Casimir inequalities for a spin-½ Heisenberg strip with four sites, one square and one hexagon per cell

Each cell n ∈ ℤ has spins aₙ, bₙ, cₙ and dₙ of length ½ (ħ = 1), and

H = Σₙ [2 (aₙ·bₙ + aₙ·aₙ₊₁ + bₙ·bₙ₊₁ + cₙ·dₙ + dₙ·dₙ₊₁) + 3 bₙ·cₙ].

Bound the ground-state energy per cell, e, in exact rationals by adding angular momenta.

Bounds and percentage ranges are rounded outwards (lower ends down, upper ends up), but a fraction's decimal after ≈ is rounded to the nearest. The gap and percentages come from the printed bounds.

Averaged over n, let x = ⟨aₙ·bₙ⟩, y = ⟨aₙ·aₙ₊₁⟩, z = ⟨bₙ·cₙ⟩, u = ⟨bₙ·bₙ₊₁⟩, v = ⟨cₙ·dₙ⟩ and w = ⟨dₙ·dₙ₊₁⟩, so that e = 2x + 2y + 3z + 2u + 2v + 2w. A block here is two groups of spins, with one coupling inside each and one between them. The pairs in a group of total length A add up to [A(A + 1) − Σs(s + 1)]/2, and groups of lengths A ≥ B have a scalar product in [−B(A + 1), AB]. A block's lowest level is a linear inequality on the means, and a linear program combines these.

Single bonds give x ≥ −3/4, y ≥ −3/4, z ≥ −3/4, u ≥ −3/4, v ≥ −3/4 and w ≥ −3/4, so e ≥ −3/2 − 3/2 − 9/4 − 3/2 − 3/2 − 3/2 = −39/4 = −9.75.

Blocks of three spins:
- a₁·(b₁ + a₂) ≥ −½×(1 + 1), so x + y ≥ −1 (the last optimum had −3/2).
- b₁·(c₁ + b₂) ≥ −½×(1 + 1), so z + u ≥ −1 (was −3/2).
- c₁·(b₁ + d₁) ≥ −½×(1 + 1), so z + v ≥ −1 (was −3/2).
- b₂·(b₁ + b₃) ≥ −½×(1 + 1), so u ≥ −1/2 (was −3/4).
- d₂·(d₁ + d₃) ≥ −½×(1 + 1), so w ≥ −1/2 (was −3/4).
Then e = 2(x + y) + (z + u) + 2(z + v) + u + 2w ≥ −2 − 1 − 2 − 1/2 − 1 = −13/2 = −6.5. An optimal point is x = −1/2, y = −1/2, z = −1/2, u = −1/2, v = −1/2, w = −1/2.

Blocks of four spins:
- a₂·(a₁ + b₂ + a₃) ≥ −½×(3/2 + 1), so x + 2y ≥ −5/4 (was −3/2).
- b₁·(a₁ + c₁ + b₂) ≥ −½×(3/2 + 1), so x + z + u ≥ −5/4 (was −3/2).
- d₂·(d₁ + c₂ + d₃) ≥ −½×(3/2 + 1), so v + 2w ≥ −5/4 (was −3/2).
Then e = (x + 2y) + (x + z + u) + (z + u) + (z + v) + (v + 2w) ≥ −5/4 − 5/4 − 1 − 1 − 5/4 = −23/4 = −5.75. An optimal point is x = −1/4, y = −1/2, z = −3/4, u = −1/4, v = −1/4, w = −1/2. Such blocks of five or six gain nothing in x, y, z, u, v and w alone.

All two-group blocks of up to six among nine consecutive spins (ordered a₁, b₁, c₁, d₁, a₂, …), with 26 unknowns, stay at −23/4.

From above, take products of blocks in which two groups at full length are coupled to their least total spin. The projection theorem gives the moments, and a bond between blocks has their product. Periods of 1 and 2 cells were searched.
- Single spins, repeated every two cells: point a₁, c₁, b₂, d₂ up and b₁, d₁, a₂, c₂ down. Then x = −1/4, y = −1/4, z = −1/4, u = −1/4, v = −1/4 and w = −1/4, so e ≤ −13/4 = −3.25.
- Pairs, repeated every two cells: couple a₁ with a₂ to a singlet, so that ⟨a₁·a₂⟩ = −3/4; likewise b₁ with c₁; likewise d₁ with d₂; likewise b₂ with c₂. Then x = 0, y = (−3/4 + 0)/2 = −3/8, z = −3/4, u = 0, v = 0 and w = (−3/4 + 0)/2 = −3/8, so e ≤ −15/4 = −3.75.
- Up to five spins, repeated every two cells: couple b₁ + d₁ (spin 1) with c₁ to total spin ½, pointing down, so that, for example, ⟨b₁·c₁⟩ = −1/2, ⟨bᶻ₁⟩ = −1/3 and ⟨cᶻ₁⟩ = 1/6; likewise b₂ + d₂ with c₂, pointing up; point a₁ up and a₂ down. Then x = −1/6, y = −1/4, z = −1/2, u = −1/9, v = −1/2 and w = −1/9, so e ≤ −34/9 ≈ −3.7778.

Numerically, locally translation-invariant density matrices on 11 spins certify e ≥ −5.053 (0.8 s for the best cluster tried), and a matrix-product state of bond dimension 32 certifies e ≤ −4.830 (1 s). The gap between the rational bounds −23/4 and −34/9 is 1.97, about 41% of |e| ≈ 4.830. By the numerical bounds, the rational lower bound's own error is 35 to 47% of that gap.

The matrix-product state has x = −0.319, y = −0.381, z = −0.493, u = −0.239, v = −0.389 and w = −0.348 (uncertified). Its excess over −23/4 is the sum of each inequality's slack times its multiplier:

inequality | slack | multiplier | product
x + 2y ≥ −5/4 | 0.169 | 1 | 0.169
x + z + u ≥ −5/4 | 0.199 | 1 | 0.199
z + u ≥ −1 | 0.268 | 1 | 0.268
z + v ≥ −1 | 0.118 | 1 | 0.118
v + 2w ≥ −5/4 | 0.165 | 1 | 0.165

These products, from the rounded means, add up to 0.919.

With coupling J on the x, y, u, v and w bonds, e = Jx + Jy + 3z + Ju + Jv + Jw. Other blocks then matter too:
- b₂·(b₁ + c₂ + b₃) ≥ −½×(3/2 + 1), so z + 2u ≥ −5/4.
- b₂·(b₁ + a₂ + c₂ + b₃) ≥ −½×(2 + 1), so x + z + 2u ≥ −3/2.
- b₂·(b₁ + a₂ + b₃) ≥ −½×(3/2 + 1), so x + 2u ≥ −5/4.

J | optimal x, y, z, u, v, w | e ≥
0 to 3 | −1/4, −1/2, −3/4, −1/4, −1/4, −1/2 | −9/4 − (7/4)J
3 to 12 | −1/4, −1/2, −1/4, −1/2, −3/4, −1/4 | −3/4 − (9/4)J